Ground state of 15 particles with the Yukawa repulsion exp(−0.5r)/r in a 3D harmonic trap

15 identical classical particles move in 3 dimensions, each with the energy U = ρ²/2 at distance ρ from the centre. Each of the 105 pairs adds v = exp(−0.5r)/r, with r the straight-line distance. Enclose the lowest energy E₀ over all configurations.

Bounds, including the cost of any other n, are rounded outwards (lower ones down, upper ones up). Gaps come from the printed bounds.

The tangent in r² at r = 2.2 gives v ≥ 0.31017 − 0.032825r² (rounded outwards). As Σ_pairs r² ≤ 15 Σρ², each particle is left with U − 0.492375ρ² ≥ 0, and E₀ ≥ 32.56.

The best of 600 numerical descents (point group D6d), with its particles grouped by ρ, and with distances and energies from the unrounded positions:
particles | ρ | nearest r | ΣU | Σv within
1 | 0 | 1.61 | 0 | 0
14 | 1.61 to 1.63 | 1.45 to 1.61 | 18.583 | 15.254
Pairs between rows add 3.805. The total, verified and rounded up, gives E₀ ≤ 37.642.

Let K(x, x′) = Σ_m K_m(ρ, ρ′) P_m(cos γ), with Legendre polynomials of the angle γ at the centre. If each K_m is a positive semidefinite form in a few functions of ρ, then Σ_ij K, with i = j included, is a sum of squares. Subtracting it and sharing the one-body terms among the pairs gives E₀ ≥ 105 min [v − 2K(x, x′) + W(x) + W(x′)] with W = [U − K(x, x)]/14. With functions adapted to the trial configuration above, a semidefinite program picks K at sampled positions, and the minimum is then bounded rigorously on small cells, and far out by the growth of U. Its dual, the relaxed optimum, is a pair distribution that no configuration need have. The table gives its (uncertified) particle count and mean ρ in zones cut midway between the rows above. Gaps are relative to 15a|v′(a)| = 8.64, with a = 1.45 the median nearest distance.
functions for m = 0, 1, … | relaxed optimum | lower bound | gap | seconds
3 1 1 | 0.69 at 0.31, 14.31 at 1.52 | 34.85 | 32% | 6.6
4 2 1 1 1 | 0.03 at 0.47, 14.97 at 1.52 | 36.862 | 9.0% | 7.4
4 3 2 2 1 1 | 0.97 at 0.02, 14.03 at 1.62 | 37.581 | 0.71% | 8.6
5 3 3 2 2 2 1 1 | 1 at 0.01, 14 at 1.63 | 37.586 | 0.65% | 8.5
6 4 4 3 3 2 2 1 1 1 1 | 1 at ≈0, 14 at 1.63 | 37.595 | 0.54% | 11

A harmonic costs nothing on a thin shell where its own sum vanishes. On the trial's largest row, the unrounded angles give Σ_ij P_m(cos γ) = 0, 0.08, 0, 0.3, 0, 35.55, 43.58, 0.06, 1.98, 1.56 for m = 1 to 10. Of the best kernel's gap of 0.047 (with shares from unrounded values), 30% is the trial's Σ_ij K, led by m = 2 (14%) and m = 4 (12%). Passing from sampled positions to whole cells loses 4%, and the rest is pairs above the minimum.

The number n of particles with ρ < 0.8125 is 1 in the trial and 1 in the best kernel's relaxed optimum. Once n is fixed, pairs with two, one or no particles there can have separate minima. For n = 1 a new kernel gives 14 × 0.362374 + 91 × 0.357381 ≥ 37.594. One more kernel is made for n = 0 and one for n = 2 to 15 together (33 s in all), and each n takes the best bound from any kernel, the earlier ones included:
n | E, at least
0 | 37.739
1 | 37.595
2 | 37.780
3 | 37.981
4 to 15 | 38.172
Every ground state thus has n = 1, and any other n costs at least 0.097 more. In all, 37.595 ≤ E₀ ≤ 37.642, a gap of 0.54% against the tangent's 59%.